Whole electrons as constraints: the phosphine radical cation (PH₃⁺) as the P–H1 bond stretches, (7e, 7o)

The model geometry is C3v, with these bond lengths in Å: each P–H 1.41. Angle: H1–P–H2 114°. From there P–H1 is set to r = 1.41, 2.8, 3.5 and 4.5 Å, the pieces moving rigidly. At each point H is the Coulomb Hamiltonian of 7 electrons in the 7 active orbitals of a ²A′ CASSCF/cc-pVDZ solution, with 5 inner orbitals (4 a′, 1 a″) kept full. This finite model is defined by its integrals in double precision, and its lower bounds say nothing about the continuum.

The active orbitals are rotated to diagonalize their Löwdin population on one side of the bond, A (P, H2 and H3), assigned to A if that exceeds ½, and made natural within each side. At 4.5 Å, A has orbitals 1, 2, 3, 4, 5 and 6 of these (Cs labels):
1 (a′): σ(P–H2, P–H3); P 3s 41%, H2/H3 1s 36%
2 (a″): σ(P–H2, P–H3); P 3p 49%, H2/H3 1s 48%
3 (a′): on P; P 3p 56%, P 3s 39%
4 (a′): P 3p
5 (a′): σ*(P–H2, P–H3); H2/H3 1s 52%, P 3p 25%
6 (a″): σ*(P–H2, P–H3); P 3p 50%, H2/H3 1s 48%
7 (a′): H1 1s

E(r) is H's lowest doublet eigenvalue, in millihartree (mEh) from −342.202 hartree, and the stretching energy is E(4.5 Å) − E(1.41 Å). Do the density-matrix lower bounds share out fractions of an electron, and what does it buy to forbid that?

Energy bounds are rounded outwards (lower ones down, upper ones up). The gaps and percentages that follow come from the printed numbers.

⟨H⟩ is linear in the one- and two-electron density matrices (the moments), so its minimum under conditions that every state obeys is a lower bound, here certified in interval arithmetic. The minimizing moments are called the optimum. With annihilators a, occupations n = a†a and their total N, ⟨B†B⟩ ≥ 0 for any linear combination B of monomials aa (D), a†a† (Q) or a†a (G). For aaa (T1) or a†aa (T2), the three-electron terms cancel in ⟨B†B + BB†⟩ ≥ 0. With S_z = S = 1/2, the sum rules are ⟨X(N↑ − 4)⟩ = ⟨X(N↓ − 3)⟩ = ⟨XS₊⟩ = 0 for X = 1 or a†a.

A count K, meaning a sum of occupations with integer coefficients, has integer eigenvalues, so ⟨(K − j)(K − j − 1)⟩ ≥ 0 for every whole j. This cut is linear in the moments. It says that if ⟨K⟩ has the fractional part f, then K's variance is at least f(1 − f), where G only asks for 0.

Full CI gives a numerically exact trial state Ψ, and a stretching energy of 127.587 mEh. Each lower bound below is followed by its gap to the trial energy, as a share of that. N_A counts the active electrons on A, and is listed by its mean and variance (rounded and uncertified).
r | E ≤ | N_A in Ψ | E ≥ by DQG | its N_A | E ≥ by DQG+T1+T2 | its N_A
1.41 Å | 0.195 | 6.081, 0.396 | −10.45 (8.3%) | 6.080, 0.388 | 0.116 (0.062%) | 6.081, 0.396
2.8 Å | 125.612 | 6.073, 0.100 | 110.11 (12%) | 6.069, 0.096 | 125.285 (0.26%) | 6.073, 0.100
3.5 Å | 127.816 | 6.002, 0.004 | 120.95 (5.4%) | 6.003, 0.005 | 127.774 (0.033%) | 6.002, 0.004
4.5 Å | 127.782 | 6.000, 0.000 | 121.14 (5.2%) | 6.000, 0.000 | 127.747 (0.027%) | 6.000, 0.000
At 4.5 Å neither optimum clearly breaks the cut for N_A, but other counts can still be too sharp.

At 4.5 Å, Ψ has the leading weights |2220001⟩ 0.933, |2202001⟩ 0.040, |1120111⟩ 0.0057, |2110111⟩ 0.0039 (digits are occupations), and the mean occupations 1.98, 1.97, 1.91, 0.08, 0.03, 0.02, 1.00. The DQG optimum has 1.98, 1.97, 1.89, 0.11, 0.03, 0.03, 1.00. A search over coefficients 0 and ±1 now adds, at first one at a time, cuts that are violated by over 0.001 (n with no arrow counts both spins). Each line describes the optimum under the cuts above it, only the first few are shown, and a sum marked ≈ was taken before rounding. From DQG, each line's cut is the best of up to six tried.

From DQG, where E ≥ 121.14:
K = n₁↑ + n₂↑ + n₅↑ has the mean 1.9883 and the variance 0.0077, below 0.9883×0.0117 = 0.0116 (in Ψ, 1.9927 and 0.0100). Imposing ⟨(K − 1)(K − 2)⟩ ≥ 0 gives E ≥ 121.21, with 1.1% of the gap closed.
K = n₂↑ + n₅↑ + n₆↑ − n₇ has the mean 0.0148 and the variance 0.0115, below 0.0148×0.9852 = 0.0146 (in Ψ, 0.0128 and 0.0128). Imposing ⟨K(K − 1)⟩ ≥ 0 gives E ≥ 121.23, with 1.4% of the gap closed so far.
K = n₂↓ + n₅↓ + n₆↓ has the mean 1.0145 and the variance 0.0118, below 0.0145×0.9855 = 0.0143 (in Ψ, 1.0127 and 0.0126). Imposing ⟨(K − 1)(K − 2)⟩ ≥ 0 gives E ≥ 121.26, with 1.8% of the gap closed so far.

At 2.8 Å, the orbitals are 1 [σ(P–H2, P–H3), a′], 2 [σ(P–H2, P–H3), a″], 3 [on P, a′], 4 [P 3p, a′], 5 [σ*(P–H2, P–H3), a′], 6 [σ*(P–H2, P–H3), a″] and 7 [H1 1s, a′], with the first 6 on A. Ψ has the leading weights |2211001⟩ 0.563, |2220001⟩ 0.290, |2221000⟩ 0.071, |2212000⟩ 0.016, and the mean occupations 1.98, 1.97, 1.35, 0.72, 0.03, 0.02, 0.93. The DQG optimum has 1.97, 1.96, 1.35, 0.72, 0.04, 0.03, 0.93.

From DQG, where E ≥ 110.11:
K = n₂↑ + n₃↑ + n₆↑ − n₂↓ − n₆↓ has the mean 0.8626 and the variance 0.1143, below 0.8626×0.1374 = 0.1185 (in Ψ, 0.8609 and 0.1389). Imposing ⟨K(K − 1)⟩ ≥ 0 gains next to nothing.
K = n₁↑ + n₂↑ + n₄↓ + n₅↓ + n₆↓ has the mean 2.1083 and the variance 0.0945, below 0.1083×0.8917 = 0.0966 (in Ψ, 2.1124 and 0.1065). Imposing ⟨(K − 2)(K − 3)⟩ ≥ 0 gains next to nothing.

The lower bounds after up to 19 such cuts each (at most 12 a round), with the share of each gap that the cut for N_A alone closes, and that all of them close (– if the search found none violated by over 0.001 at the start, or there was no gap):
r | DQG and cuts | N_A alone | all cuts | DQG+T1+T2 and cuts | N_A alone | all cuts
1.41 Å | −10.45 (8.3%) | – | – | 0.116 (0.062%) | – | –
2.8 Å | 110.14 (12%) | – | 0.2% | 125.285 (0.26%) | – | –
3.5 Å | 121.12 (5.2%) | – | 2.5% | 127.774 (0.033%) | – | –
4.5 Å | 121.30 (5.1%) | – | 2.4% | 127.747 (0.027%) | – | –

At 4.5 Å, DQG with cuts (26 s, the whole search included) is still looser than DQG+T1+T2 without (13 s). In this orbital space the stretching energy is at least 121.14 − 0.195 = 120.945 mEh by DQG, and at least 127.747 − 0.195 = 127.552 by DQG+T1+T2.